From DQ towards DQG, one inequality at a time: the methylenecyclopropene radical cation (C₄H₄⁺), (3e, 4o)

The model geometry is planar C2v, with these bond lengths in Å: C1–C2 1.41; C2–C3, C2–C4 1.39; C3–C4 1.36; C1–H1, C1–H2 1.09; C3–H3, C4–H4 1.09. Angles: H1–C1–C2 120°, H3–C3–C2 150°. H is the Coulomb Hamiltonian of 3 electrons in the 4 natural orbitals of a ²B₁ CASSCF/cc-pVDZ solution, with 12 inner orbitals (8 a₁, 4 b₂) kept full. This finite model is defined by its integrals in double precision, and its lower bounds say nothing about the continuum.

Orbitals (C2v labels; main atomic weights):
1 (b₁): π(C–C); C3/C4 2p 64%, C2 2p 33%
2 (b₁): mixed π; C1 2p 78%, C3/C4 2p 13%
3 (a₂): π*(C3–C4); C3/C4 2p 98%
4 (b₁): π*(C–C); C2 2p 57%, C3/C4 2p 22%

The determinant Φ with occupations |2100⟩ and unpaired spins up lies at −153.4467 hartree. E is H's lowest doublet eigenvalue, in millihartree (mEh) from there, and −E will be called the correlation energy. Starting from the DQ lower bound, how much does each short violated inequality of type G buy?

Energy bounds are rounded outwards (lower ones down, upper ones up). The gaps and percentages that follow come from the printed numbers, and are rounded up where marked ≤.

⟨H⟩ is linear in the one- and two-electron density matrices (the moments), so its minimum under conditions that every state obeys is a lower bound, here certified in interval arithmetic. The minimizing moments are called the optimum. With annihilators a, occupations n = a†a and their total N, ⟨B†B⟩ ≥ 0 for any linear combination B of monomials aa (D), a†a† (Q) or a†a (G). With S_z = S = 1/2, the sum rules are ⟨X(N↑ − 2)⟩ = ⟨X(N↓ − 1)⟩ = ⟨XS₊⟩ = 0 for X = 1 or a†a.

Full CI (11 ²B₁ functions) gives a state Ψ with the leading weights |2100⟩ 0.971, |0120⟩ 0.013, |0102⟩ 0.0070, |1101⟩ 0.0039, |1020⟩ 0.0032, |0201⟩ 0.0019 and occupations 1.950, 0.999, 0.032, 0.020. Ψ proves E ≤ −25.2891 and is numerically exact, so a lower bound's gap to that is its own slack. DQ gives E ≥ −26.566, a gap of 5.0% of the correlation energy, and DQG gives E ≥ −25.2892 (≤ 0.00040%, in 0.07 s). Each step below finds a few monomials that expose a violation in the last optimum, imposes the condition on all their combinations (a small block of its matrix), and minimizes again. Progress is given as a share of the way from DQ to DQG. Moments are uncertified, and those of the DQ optimum include the occupations 1.950, 0.991, 0.036, 0.024.

Step 1. The optimum violates G on orbitals 1 [π(C–C)] and 4 [π*(C–C)]. Take B₁ = a†₄↓a₁↓ and B₂ = a†₁↑a₄↑.
rounded mean of | Ψ | DQ
B₁†B₁ = n₁↓(1−n₄↓) = n₁↓ − n₁↓n₄↓ | 0.972 | 0.972
B₂†B₂ = (1−n₁↑)n₄↑ = n₄↑ − n₁↑n₄↑ | 0.010 | 0.004
B₁†B₂ = a†₁↓a₄↓a†₁↑a₄↑ = a†₁↑a†₁↓a₄↓a₄↑ | −0.082 | −0.087
In the last column the cross term's size exceeds the Cauchy–Schwarz limit √(0.972×0.004) = 0.062. For B = B₁ + 8B₂, ⟨B†B⟩ = 0.972 + 64×0.004 − 16×0.087 = −0.164, against 0.300 in Ψ. Then E ≥ −26.563, up by 0.003, and 0.2% of the way.

Step 2. The optimum violates G on orbital 3 [π*(C3–C4)]. For B = a†₃↑a₃↓, B†B = (1−n₃↑)n₃↓ = n₃↓ − n₃↑n₃↓ has the rounded mean 0.000 in Ψ, but −0.003 in that optimum. Then E ≥ −26.392, up by 0.171, and 14% of the way.

Step 3. The optimum violates G on orbital 1 [π(C–C)]. For B = a†₁↑a₁↓, B†B = (1−n₁↑)n₁↓ = n₁↓ − n₁↑n₁↓ has the mean 0.001 in Ψ, but −0.002 in that optimum. Then E ≥ −26.274, up by 0.118, and 23% of the way.

Step 4. The optimum violates G on orbitals 1 [π(C–C)], 2 [mixed π] and 4 [π*(C–C)]. Take B₁ = a†₄↓a₁↓, B₂ = a†₂↑a₄↑ and B₃ = a†₁↑a₄↑.
rounded mean of | Ψ | after step 3
B₁†B₁ = n₁↓(1−n₄↓) = n₁↓ − n₁↓n₄↓ | 0.9718 | 0.9712
B₂†B₂ = (1−n₂↑)n₄↑ = n₄↑ − n₂↑n₄↑ | 0.0027 | 0.0088
B₃†B₃ = (1−n₁↑)n₄↑ = n₄↑ − n₁↑n₄↑ | 0.0095 | 0.0075
B₁†B₂ = a†₁↓a₄↓a†₂↑a₄↑ = −a†₁↓a†₂↑a₄↓a₄↑ | −0.0075 | −0.0175
B₁†B₃ = a†₁↓a₄↓a†₁↑a₄↑ = a†₁↑a†₁↓a₄↓a₄↑ | −0.0823 | −0.0852
B₂†B₃ = −n₄↑a†₁↑a₂↑ | −0.0015 | −0.0062
For B = B₁ + 4B₂ + 7B₃, the last column gives ⟨B†B⟩ = 0.9712 + 16×0.0088 + 49×0.0075 − 8×0.0175 − 14×0.0852 − 56×0.0062 = −0.2005, against 0.1843 in Ψ. Then E ≥ −26.261, up by 0.013, and 24% of the way.

Step 5. The optimum violates G on orbitals 1 [π(C–C)] and 2 [mixed π]. Take B₁ = a†₂↑a₁↓ and B₂ = a†₁↑a₁↓.
rounded mean of | Ψ | after step 4
B₁†B₁ = n₁↓(1−n₂↑) = n₁↓ − n₁↓n₂↑ | 0.0000 | 0.0016
B₂†B₂ = (1−n₁↑)n₁↓ = n₁↓ − n₁↑n₁↓ | 0.0007 | 0.0000
B₁†B₂ = −n₁↓a†₁↑a₂↑ | 0.0001 | −0.0030
For B = B₁ + B₂, the last column gives ⟨B†B⟩ = 0.0016 + 0.0000 − 2×0.0030 = −0.0044, against 0.0009 in Ψ. Then E ≥ −26.067, up by 0.194, and 39% of the way.

Step 6. The optimum violates G on orbitals 2 [mixed π] and 4 [π*(C–C)]. For B = a†₄↑a₂↓, B†B = n₂↓(1−n₄↑) = n₂↓ − n₂↓n₄↑ has the mean 0.0001 in Ψ, but −0.0017 in that optimum. Then E ≥ −25.869, up by 0.198, and 55% of the way.

Step 7. The optimum violates G on orbitals 1 [π(C–C)] and 4 [π*(C–C)]. Take B₁ = a†₄↑a₁↓ and B₂ = a†₁↑a₄↓.
rounded mean of | Ψ | after step 6
B₁†B₁ = n₁↓(1−n₄↑) = n₁↓ − n₁↓n₄↑ | 0.9711 | 0.9698
B₂†B₂ = (1−n₁↑)n₄↓ = n₄↓ − n₁↑n₄↓ | 0.0070 | 0.0061
B₁†B₂ = a†₁↓a₄↑a†₁↑a₄↓ = −a†₁↑a†₁↓a₄↓a₄↑ | 0.0823 | 0.0852
In the last column the cross term's size exceeds the Cauchy–Schwarz limit √(0.9698×0.0061) = 0.0769. For B = B₁ − 9B₂, ⟨B†B⟩ = 0.9698 + 81×0.0061 − 18×0.0852 = −0.0697, against 0.0567 in Ψ. Then E ≥ −25.771, up by 0.098, and 62% of the way.

Step 8. The optimum violates G on orbitals 1 [π(C–C)] and 4 [π*(C–C)]. Take B₁ = a†₄↑a₁↓ and B₂ = a†₁↑a₁↓.
rounded mean of | Ψ | after step 7
B₁†B₁ = n₁↓(1−n₄↑) = n₁↓ − n₁↓n₄↑ | 0.9711 | 0.9693
B₂†B₂ = (1−n₁↑)n₁↓ = n₁↓ − n₁↑n₁↓ | 0.0007 | 0.0002
B₁†B₂ = −n₁↓a†₁↑a₄↑ | −0.0253 | −0.0316
In the last column the cross term's size exceeds the Cauchy–Schwarz limit √(0.9693×0.0002) = 0.0139. For B = B₁ + 20B₂, ⟨B†B⟩ = 0.9693 + 400×0.0002 − 40×0.0316 = −0.2147, against 0.2391 in Ψ. Then E ≥ −25.696, up by 0.075, and 68% of the way.

Step 9. The optimum violates G on orbitals 2 [mixed π], 3 [π*(C3–C4)] and 4 [π*(C–C)]. Take B₁ = a†₂↑a₄↓ and B₂ = a†₃↑a₃↓.
rounded mean of | Ψ | after step 8
B₁†B₁ = (1−n₂↑)n₄↓ = n₄↓ − n₂↑n₄↓ | 0.0001 | 0.0003
B₂†B₂ = (1−n₃↑)n₃↓ = n₃↓ − n₃↑n₃↓ | 0.0000 | 0.0000
B₁†B₂ = a†₄↓a₂↑a†₃↑a₃↓ = −a†₃↑a†₄↓a₃↓a₂↑ | 0.0000 | 0.0010
In the last column B₂ has a mean square of about zero, which by Cauchy–Schwarz leaves no room for such a cross term. For B = B₁ − B₂, ⟨B†B⟩ = 0.0003 + 0.0000 − 2×0.0010 = −0.0017, against 0.0001 in Ψ. Then E ≥ −25.678, up by 0.018, and 70% of the way.

Step 10. The optimum violates G on orbitals 1 [π(C–C)], 2 [mixed π] and 4 [π*(C–C)]. Take B₁ = a†₂↑a₁↓ and B₂ = a†₂↑a₄↓.
rounded mean of | Ψ | after step 9
B₁†B₁ = n₁↓(1−n₂↑) = n₁↓ − n₁↓n₂↑ | 0.0000 | 0.0002
B₂†B₂ = (1−n₂↑)n₄↓ = n₄↓ − n₂↑n₄↓ | 0.0001 | 0.0002
B₁†B₂ = (1 − n₂↑)a†₁↓a₄↓ | 0.0000 | −0.0011
In the last column the cross term's size exceeds the Cauchy–Schwarz limit √(0.0002×0.0002) = 0.0002. For B = B₁ + B₂, ⟨B†B⟩ = 0.0002 + 0.0002 − 2×0.0011 = −0.0018, against 0.0001 in Ψ. Then E ≥ −25.613, up by 0.065, and 75% of the way.

Some later steps, taken in the same way:
step | type | the block's lowest eigenvalue | E ≥ | of the way | gap over −E
15 | G | −0.00041 | −25.383 | 93% | 0.37%
20 | G | −0.000055 | −25.298 | 99.3% | 0.035%
25 | G | −0.000004 | −25.295 | 99.5% | 0.023%

At step 10, withdrawing the block of step 1, 2, 3, 4, 5, 6, 7, 8, 9 or 10 would cost under 0.001, under 0.001, under 0.001, 0.009, 0.086, 0.091, 0.192, 0.095, 0.075 or 0.065 mEh. After step 25 the search finds nothing more to add. After step 25, the whole matrix still has an eigenvalue of −0.00025 in G.